Raising a 2-RDM bound without knowing the answer: 6 electrons in 7 orbitals of the molecule B=NBC with its B3–C bond stretched to 2.20 Å

The molecule CH₅B₂N (SMILES B=NBC, with its heavy atoms numbered from the left), with its B3–C bond stretched from 1.58 to 2.20 Å. Its heavy atoms lie in the xy plane. Bond lengths in Å: B1–N 1.25; B1–H5 1.14. We keep 6 electrons in 7 localized RHF/6-31G orbitals, and freeze the other 22. Filled in the mean field: 1 = σ(B1–H5), 2 = πz(B1–N), 3 = π(B1–N). Empty: 4 = pz(B3), 5 = πz*(B1–N), 6 = π*(B1–N), 7 = σ*(B1–H5).

H = Σ h_pq E_pq + ½ Σ (pq|rs)(E_pq E_rs − δ_qr E_ps), where E_pq = a_p†a_q + b_p†b_q, and a and b annihilate up and down electrons. Our bounds are for this finite model, defined by these rounded integrals, with h_pq = h_qp, (pq|rs) = (qp|rs) = (rs|pq) and all others zero. Repulsion integrals under 3 were replaced by their mean field. All energies are in millihartree.
h11 = −2382, h22 = −2443, h33 = −2472, h44 = −1349, h55 = −2041, h66 = −2043, h77 = −1478, h17 = −141, h24 = 303, h25 = 120, h36 = 145, h45 = −20, h67 = 4
(11|11) = 636, (11|22) = 266, (11|33) = 284, (11|44) = 160, (11|55) = 400, (11|66) = 386, (11|77) = 626, (22|22) = 520, (22|33) = 478, (22|44) = 337, (22|55) = 410, (22|66) = 398, (22|77) = 274, (33|33) = 528, (33|44) = 307, (33|55) = 399, (33|66) = 440, (33|77) = 293, (44|44) = 467, (44|55) = 239, (44|66) = 244, (44|77) = 164, (55|55) = 462, (55|66) = 419, (55|77) = 402, (66|66) = 456, (66|77) = 388, (77|77) = 662
(12|12) = 6, (13|13) = 8, (15|15) = 40, (16|16) = 37, (17|17) = 148, (23|23) = 22, (24|24) = 53, (25|25) = 94, (26|26) = 10, (27|27) = 4, (34|34) = 4, (35|35) = 10, (36|36) = 116, (37|37) = 6, (45|45) = 13, (56|56) = 19, (57|57) = 28, (67|67) = 26
(11|17) = −39, (11|24) = −37, (11|25) = 69, (11|36) = 78, (11|45) = −9, (22|17) = 45, (22|24) = −82, (22|25) = −98, (22|36) = −95, (22|45) = 43, (33|17) = 50, (33|24) = −77, (33|25) = −76, (33|36) = −101, (33|45) = 37, (44|17) = 19, (44|24) = 37, (44|25) = −69, (44|36) = −68, (44|45) = 9, (55|17) = 70, (55|24) = −70, (55|25) = 12, (55|36) = 5, (55|45) = 13, (66|17) = 67, (66|24) = −65, (66|25) = −8, (66|36) = −6, (66|45) = 17, (77|17) = −67, (77|24) = −39, (77|25) = 67, (77|36) = 75, (77|45) = −8
(12|15) = 14, (12|27) = 4, (12|57) = 12, (13|16) = 17, (13|37) = 6, (13|67) = 14, (14|15) = −3, (15|27) = 11, (15|57) = 30, (16|37) = 13, (16|67) = 28, (17|24) = −10, (17|25) = 16, (17|36) = 17, (23|26) = −8, (23|34) = −7, (23|35) = −6, (23|46) = 4, (23|56) = 14, (24|25) = 21, (24|36) = 20, (24|45) = −19, (25|36) = 84, (25|45) = −30, (26|34) = 3, (26|35) = 10, (26|46) = −4, (27|57) = 10, (34|56) = −4, (35|46) = −3, (35|56) = 4, (36|45) = −27, (37|67) = 12

We want a good lower bound on the energy E of the lowest singlet, and will compare with a trial state only at the end. The variational 2-RDM (two-electron reduced density matrix) lower bound, or bootstrap, is a semidefinite program. Its unknowns are the one- and two-body moments (expectation values), and it minimizes ⟨H⟩ under conditions that the true state meets. The moments that it finds, the minimizer, need not be those of any state. They can be taken real, and averaged over spin rotations and the changes of orbitals' signs that leave H unchanged. We start with the sum rules ⟨N⟩ = 6, ⟨E_pq N⟩ = 6⟨E_pq⟩ and ⟨S²⟩ = 0, and with ⟨O†O⟩ ≥ 0 for every O that removes two electrons (the P condition), adds two (Q) or moves one (G). At each step we try further conditions, going on to larger ones, up to a limit, if none gains much. We shortlist them by their results, and from that list keep the cheapest that gains at least three quarters as much as the best.

For orbital 1, say, α1 = a1†a1, β1 = b1†b1, α1′ = 1 − α1, n1 = E11, m1 = 2 − n1, S1 is its spin, and z1 and s1 project on zero and single occupation. Numbers are computed in floating point unless they are called proved. Proved bounds are rounded outwards. Unproved energies and gains can be off by 1 in their last digit, as we round them so that they add up. Working uses the printed numbers, an expectation value given without working uses the unrounded moments, and a 0 may be a small number rounded.

Step 1. P, Q and G give −8938.809. We show a few of the moments, rounded, in units of 10⁻⁴.
moment | meaning | minimizer
m3 | holes in π(B1–N) | 561
n6 | electrons in π*(B1–N) | 538
m2 | holes in πz(B1–N) | 452
m3n6 | holes in π(B1–N) times electrons in π*(B1–N) | 882
m2n5 | holes in πz(B1–N) times electrons in πz*(B1–N) | 628
m1n7 | holes in σ(B1–H5) times electrons in σ*(B1–H5) | 329
S2·S5 | spin correlation of πz(B1–N) and πz*(B1–N) | −139
S3·S6 | spin correlation of π(B1–N) and π*(B1–N) | −139
S2·S3 | spin correlation of πz(B1–N) and π(B1–N) | −49
E52E63 | electrons from πz(B1–N) to πz*(B1–N) and from π(B1–N) to π*(B1–N) | −2796
E63² | a pair from π(B1–N) to π*(B1–N) | −2430
E52² | a pair from πz(B1–N) to πz*(B1–N) | −1772

Erdahl's T1 condition is ⟨O†O + OO†⟩ ≥ 0 for any sum O of products of three annihilators. The three-body terms cancel. T2 is like T1, but for products of a creator followed by two annihilators. The negative eigenvalues of the whole T1 matrix, over spin orbitals, add up to −1940 in those units, with most weight on products of the orbitals 234 (19%), 167 (14%), 157 (7%) and 156 (6%). Those of T2 add up to −8811, led by 1†23 (4%), 6†34 (4%), 3†17 (4%) and 6†24 (3%).

To find the numbered tests, we scan thousands of simple inequalities at the minimizer, and pick a few that it breaks, favouring short ones with a large estimated gain.

(1) The spin of π*(B1–N) can couple to σ(B1–H5) only while that holds one electron, and S1·S6 is −¾ in a singlet and ¼ in a triplet. So S1·S6 ≤ ¼ s1.
⟨¼ s1 − S1·S6⟩ = ¼(6) − 17 = −15.5, which is impossible.

(2) X = β3′ + α7 − α1′ takes integer values, so X(X − 1) ≥ 0.
⟨½X(X − 1)⟩ = ⟨α1′ − α1′β3′ − α1′α7 + β3′α7⟩ = 108 − 73 − 82 + 10 = −37, which is impossible.

T2′ extends T2 by letting each of its two squares add its own single annihilators, on any of the same orbitals, to O. Braces limit O to some orbitals. Three sets in braces give the orbitals for each of O's three factors. Doublet or quartet limits O to that spin. We can ask that a few orbitals have a positive reduced density matrix, with only the electron numbers and spins that the other orbitals can complete. Its higher moments are new unknowns, shared with any other condition on those orbitals.
A condition's cost is its number of Lagrange multipliers: one for an equation or inequality, and r(r + 1)/2 for each spin block with r rows, which makes 3724 for P, Q and G. Its least eigenvalue is that of its matrix at the current minimizer, in the moments' units, with a row for each distinct product of operators. Its gain is the rise in the bound when we add it and solve again. A density matrix has a row for each allowed state. Higher moments are chosen to make the least eigenvalue as large as possible, even where kept conditions share them.
To search for good orbitals for a type of condition, we estimate the gains of many choices, solve with up to three of the most promising, and list the best. Other candidates may just take the orbitals of a numbered test. In all we solve with 17 conditions, and list 9.
condition | cost | least eigenvalue | gain
(2) alone | 1 | – | 0.354
(1) alone | 1 | – | 0.092
density matrix of {1,6} | 15 | −7.7 | 0.092
quartet T1 on {2,3,4,5,6} | 55 | −46 | 0.789
T2′ on {1,3} | 81 | −11 | 0.088
density matrix of {1,3,7} | 105 | −4.4 | 0.690
doublet T2 on {2,5}†{1,7}{3,6} | 136 | −61 | 0.595
density matrices of all pairs | 315 | −7.7 | 0.303
T2′ on {1,2,3}†{1}{4,5,7} | 510 | −38 | 0.824
We keep quartet T1 on {2,3,4,5,6}, and the bound rises to −8938.020.

Step 2. From here on we mostly pick moments that have changed a lot, or that a test below depends on.
moment | meaning | last minimizer | minimizer
m1 | holes in σ(B1–H5) | 215 | 202
n4n6 | electrons in pz(B3) times electrons in π*(B1–N) | 197 | 106
S2·S3 | spin correlation of πz(B1–N) and π(B1–N) | −49 | −24
S6·S7 | spin correlation of π*(B1–N) and σ*(B1–H5) | −3 | 5
E63 | an electron from π(B1–N) to π*(B1–N) | 228 | 250

The negative eigenvalues of T1 add up to −1241, led by 167 (8%), 225 (6%), 234 (5%) and 157 (5%). Those of T2 add up to −7264, led by 3†17 (3%), 2†17 (2%), 6†25 (2%) and 6†36 (2%).

(3) This tests the amplitude for moving two electrons from σ(B1–H5) and π*(B1–N) to π(B1–N) and σ*(B1–H5) with the T1 operators u = a1b6a7, v = a1a6b7 and w = a3a7b7, writing (u,v) for ⟨u†v + vu†⟩.
(u,u) = ⟨α1β6α7 + α1′β6′α7′⟩ = ⟨α1′ − α1′β6 − α1′α7 + β6α7⟩ = 101 − 58 − 81 + 22 = −16, which is already impossible
(v,v) = ⟨α1α6β7 + α1′α6′β7′⟩ = ⟨α1′ − α1′α6 − α1′β7 + α6β7⟩ = 101 − 45 − 80 + 22 = −2, which is already impossible
(w,w) = ⟨α3α7β7 + α3′α7′β7′⟩ = ⟨α3′ − α3′α7 − α3′β7 + α7β7⟩ = 279 − 26 − 22 + 72 = 303
(u,v) = ⟨−a6†b7†b6a7⟩ = 3
(u,w) = ⟨−a3†b7†b6a1⟩ = 56
(v,w) = ⟨a3†a7†a6a1⟩ = −45
For O = 5u − 2v − w, (O,O) = 25(−16) + 4(−2) + 303 − 20(3) − 10(56) + 4(−45) = −905, which is impossible.

(4) X = α1′ + α3′ − β1′ takes integer values, so X(X − 1) ≥ 0.
⟨½X(X − 1)⟩ = ⟨β1′ − α1′β1′ + α1′α3′ − β1′α3′⟩ = 101 − 97 + 45 − 60 = −11, which is impossible.

(5) The spin of σ(B1–H5) can't pair fully with πz(B1–N) and π(B1–N) at once. They have spin j ≤ 1, and its product with a spin ½ is at least −(j + 1)/2. So S1·(S2 + S3) ≥ −s1.
⟨s1 + S1·S2 + S1·S3⟩ = 7 + (−12) + (−23) = −28, which is impossible.

We solve with 20 conditions, and list 12.
condition | cost | least eigenvalue | gain
(3) alone | 1 | – | 0.283
(4) alone | 1 | – | 0.088
T1 on {7}{1,3}{6,7} | 24 | −38 | 0.337
(4) for every choice of orbitals | 42 | – | 0.192
T2′ on {1,6} | 81 | −26 | 0.119
(5) for every choice of orbitals | 105 | – | 0.241
quartet T1 on {1,3,4,5,6,7} | 210 | −1.8 | 0.012
doublet T2 on {4,5,6}†{2,3}{5,6} | 300 | −29 | 0.283
density matrices of all pairs | 315 | −8.7 | 0.409
T2′ on {1,2,3}†{1}{4,5,7} | 510 | −18 | 0.637
T2′ on {1,3,6,7}†{1,3}{1,3,6} | 898 | −43 | 0.990
density matrix of {1,3,6,7} | 902 | −1.4 | 1.779
The last addition has raised the gain of the density matrices of all pairs from 0.303 to 0.409. We keep the density matrix of {1,3,6,7}, and the bound rises to −8936.241.

Step 3.
moment | meaning | last minimizer | minimizer
m1m3 | holes in σ(B1–H5) times holes in π(B1–N) | 210 | 57
m1n5 | holes in σ(B1–H5) times electrons in πz*(B1–N) | 160 | 210
m1n6 | holes in σ(B1–H5) times electrons in π*(B1–N) | 207 | 84
S1·S5 | spin correlation of σ(B1–H5) and πz*(B1–N) | 11 | 22
E52² | a pair from πz(B1–N) to πz*(B1–N) | −1773 | −1849

The negative eigenvalues of T1 add up to −1030, led by 157 (10%), 236 (9%), 256 (6%) and 135 (6%). Those of T2 add up to −5786, led by 2†17 (4%), 2†15 (3%), 1†26 (3%) and 5†25 (3%).

(6) This tests the amplitude for moving two electrons from σ(B1–H5) and πz*(B1–N) to πz(B1–N) and σ*(B1–H5) with the T1 operators u = a1b5a7, v = a1a5b7 and w = a2a7b7.
(u,u) = ⟨α1β5α7 + α1′β5′α7′⟩ = ⟨α1′ − α1′β5 − α1′α7 + β5α7⟩ = 95 − 60 − 72 + 20 = −17, which is already impossible
(v,v) = ⟨α1α5β7 + α1′α5′β7′⟩ = ⟨α1′ − α1′α5 − α1′β7 + α5β7⟩ = 95 − 45 − 72 + 20 = −2, which is already impossible
(w,w) = ⟨α2α7β7 + α2′α7′β7′⟩ = ⟨α2′ − α2′α7 − α2′β7 + α7β7⟩ = 225 − 26 − 23 + 66 = 242
(u,v) = ⟨−a5†b7†b5a7⟩ = 5
(u,w) = ⟨−a2†b7†b5a1⟩ = 42
(v,w) = ⟨a2†a7†a5a1⟩ = −35
For O = 4u − v − w, (O,O) = 16(−17) + (−2) + 242 − 8(5) − 8(42) + 2(−35) = −478, which is impossible.

(7) W = S1·S3 − 2 S1·S5 vanishes unless σ(B1–H5) has an unpaired electron. If only orbital 3 has one too, W ≥ −¾, and if only 5 has, W ≥ −½. If both have, W is −¼ in the quartet and ¼ ± ½√7 in the doublets. So, rounding down, W ≥ −(9/8) s1.
⟨(9/8) s1 + S1·S3 − 2 S1·S5⟩ = (9/8)(12) + (−7) − 2(22) = −37.5, which is impossible.

We solve with 25 conditions, and list 12. From a long list like this one we also drop some at random, but never the best of all.
condition | cost | least eigenvalue | gain
(6) alone | 1 | – | 0.228
(7) alone | 1 | – | 0.128
T2′ on {1,5} | 81 | −28 | 0.119
(7) for every choice of orbitals | 210 | – | 0.152
T1 on {1,2,5,7} | 220 | −40 | 0.484
density matrices of all pairs | 315 | −9.4 | 0.239
doublet T2 on {1,2,5,7}†{7}{1,2,5,7} | 406 | −25 | 0.685
quartet T1 | 630 | −8.1 | 0.080
T2′ on {1,3,6,7}†{1,3}{1,3,6} | 898 | 0.89 | 0.000
T2′ on {1,2,5,7}†{1,2,5}{1,2,5,7} | 2646 | −55 | 1.187
T1 on {1,2,3,5,6,7} | 2695 | −43 | 1.213
T1 on {2,5}{1,2,3,4,6,7}{1,3,4,5,6,7} | 2953 | −47 | 1.371
The last addition has cut the gain of T2′ on {1,3,6,7}†{1,3}{1,3,6} from 0.990 to 0.000. We keep T2′ on {1,2,5,7}†{1,2,5}{1,2,5,7}, and the bound rises to −8935.054.

Step 4.
moment | meaning | last minimizer | minimizer
z2 | πz(B1–N) empty | 124 | 120
m1m2 | holes in σ(B1–H5) times holes in πz(B1–N) | 245 | 90
m1n5 | holes in σ(B1–H5) times electrons in πz*(B1–N) | 210 | 93
E62E35 | electrons from πz(B1–N) to π*(B1–N) and from πz*(B1–N) to π(B1–N) | −45 | −51
E71E63 | electrons from σ(B1–H5) to σ*(B1–H5) and from π(B1–N) to π*(B1–N) | −139 | −214

The negative eigenvalues of T1 add up to −367, led by 234 (11%), 225 (7%), 236 (7%) and 235 (6%). Those of T2 add up to −2289, led by 5†34 (4%), 6†34 (3%), 5†14 (3%) and 5†24 (3%).

(8) This tests the amplitude for moving two electrons from π(B1–N) and πz*(B1–N) to πz(B1–N) and π*(B1–N) with the T1 operators u = a2b2a5, v = a2a3b6, w = a3b3a5 and x = a4b4a5.
(u,u) = ⟨α2β2α5 + α2′β2′α5′⟩ = ⟨α5 + α2′β2′ − α2′α5 − β2′α5⟩ = 27
(v,v) = ⟨α2α3β6 + α2′α3′β6′⟩ = ⟨β6 + α2′α3′ − α2′β6 − α3′β6⟩ = 76
(w,w) = ⟨α3β3α5 + α3′β3′α5′⟩ = ⟨α5 + α3′β3′ − α3′α5 − β3′α5⟩ = 251
(x,x) = ⟨α4β4α5 + α4′β4′α5′⟩ = ⟨1 − α4 − β4 − α5 + α4β4 + α4α5 + β4α5⟩ = 9773
(u,v) = ⟨−a3†b6†b2a5⟩ = 29
(u,w) = ⟨a3†b3†b2a2⟩ = 33
(u,x) = ⟨a4†b4†b2a2⟩ = −489
(v,w) = ⟨a2†b6†b3a5⟩ = 135
(v,x) = 0
(w,x) = ⟨a4†b4†b3a3⟩ = −55
For O = 19u − 16v + 6w + x, (O,O) = 361(27) + 256(76) + 36(251) + 9773 − 608(29) + 228(33) + 38(−489) − 192(135) − 32(0) + 12(−55) = −7258, which is impossible.

We solve with 11 conditions, and list 9.
condition | cost | least eigenvalue | gain
(8) with any coefficients | 10 | −11 | 0.100
T1 on {5,6}{2,3,4}{2,3,4} | 192 | −17 | 0.147
density matrices of all pairs | 315 | −2.9 | 0.043
quartet T1 | 630 | −3.4 | 0.037
density matrix of {2,3,5,6} | 902 | −0.77 | 0.522
T1 on {2,5}{1,2,3,4,6,7}{1,3,4,5,6,7} | 2953 | −25 | 0.471
T2′ on {2,3,4,5,6}†{2,3}{2,4,5,6} | 4285 | −25 | 0.449
all of T1 | 6958 | −28 | 0.916
T2 on {2,3,4,5,6}†{2,3,4,5}{2,3,4,5,6} | 8535 | −31 | 0.551
We keep all of T1, and the bound rises to −8934.138.

Step 5.
moment | meaning | last minimizer | minimizer
m1m3 | holes in σ(B1–H5) times holes in π(B1–N) | 64 | 23
m1n4 | holes in σ(B1–H5) times electrons in pz(B3) | 66 | 25
m3n4 | holes in π(B1–N) times electrons in pz(B3) | 71 | 12
E52 | an electron from πz(B1–N) to πz*(B1–N) | 357 | 361
E63 | an electron from π(B1–N) to π*(B1–N) | 243 | 240

The whole T1 matrix has hardly any negative part. The negative eigenvalues of T2 add up to −474, led by 1†17 (4%), 6†36 (4%), 5†24 (3%) and 7†17 (3%).

We solve with 4 conditions, and list 3.
condition | cost | least eigenvalue | gain
quartet T1 | 630 | 0 | 0.000
density matrix of {2,3,5,6} | 902 | −0.19 | 0.262
T2′ on {2,3,4,5,6} | 10455 | −7.3 | 0.603
We keep T2′ on {2,3,4,5,6}, and the bound rises to −8933.535.

Step 6. The unit is now 10⁻⁵.
moment | meaning | last minimizer | minimizer
m3 | holes in π(B1–N) | 5294 | 5034
n4 | electrons in pz(B3) | 537 | 522
n6 | electrons in π*(B1–N) | 5377 | 5141
S1·S4 | spin correlation of σ(B1–H5) and pz(B3) | 44 | 49
E63E25 | electrons from π(B1–N) to π*(B1–N) and from πz*(B1–N) to πz(B1–N) | 6130 | 5773

The negative eigenvalues of T2 add up to −2723, led by 1†17 (8%), 1†12 (5%), 7†17 (5%) and 5†17 (4%).

(9) The spin of σ(B1–H5) can couple to pz(B3) only while that holds one electron. So S1·S4 ≤ ¼ s4.
⟨¼ s4 − S1·S4⟩ = ¼(138) − 49 = −14.5, which is impossible.

We solve with 10 conditions, and list 7.
condition | cost | least eigenvalue | gain
(9) alone | 1 | – | 0.005
(9) for every choice of orbitals | 42 | – | 0.005
density matrix of {1,2,4,5} | 902 | −1.5 | 0.088
T2′ on {1,2,4,5} | 2928 | −66 | 0.030
T2′ on {1,2,4,5,7}†{1,2,5,7}{1,4,5,7} | 9150 | −101 | 0.158
T2′ on {1,2,3,5,6,7} | 30201 | −73 | 0.431
T2 on {1,2,3,5,6,7}†{1,3,5,6,7}{1,2,3,4,5,6,7} | 43845 | −52 | 0.528
We keep T2′ on {1,2,3,5,6,7}, and the bound rises to −8933.104.

We stop here, as the conditions' gains have become small next to their total so far.

How much is still missing? The bound has risen by 5.705, while the sum of T2's negative eigenvalues, in units of 10⁻⁴, has gone from −8811 to −58. But that sum can't see what T2 itself misses, so a small one doesn't mean a small gap. To know, we need an upper bound.
A configuration lists the number of electrons in each orbital. The upper bound comes from a trial state, here the lowest singlet eigenvector, at −8932.467. Its main configurations, with their weights rounded down, are 2220000 94.6%, 2110110 1.7%, 2200020 1.3%, 2020200 0.74%, 0220002 0.55%, 2022000 0.17%. So the gap was 6.342 and is now 0.637, with 90% of it closed.

These six additions cost 51217. Leaving out each addition in turn would lose 0.000, 0.000, 0.000, 0.070, 0.337 and 0.431. So T2′ on {1,2,5,7}†{1,2,5}{1,2,5,7}, for one, could now be dropped. For comparison, P, Q and G would leave 2.106 with all of T1 at a cost of 6958, or 0.135 with all of T2′ at a cost of 74781.

For the conditions that we kept, the Lagrange multipliers write H as a constant plus terms with nonnegative expectation values (a sum-of-squares certificate, too long to print). Rounding them and the trial state, checking in exact arithmetic and rounding the result outwards proves −8933.105 ≤ E ≤ −8932.466.
Evaluating the certificate in the trial state shows where the remaining gap is, rounded so as to add up: 0.006 in P, 0.002 in Q, 0.076 in G, 0.031 in all of T1, 0.291 in T2′ on {2,3,4,5,6} and 0.231 in T2′ on {1,2,3,5,6,7}. The other conditions have under 0.001 each.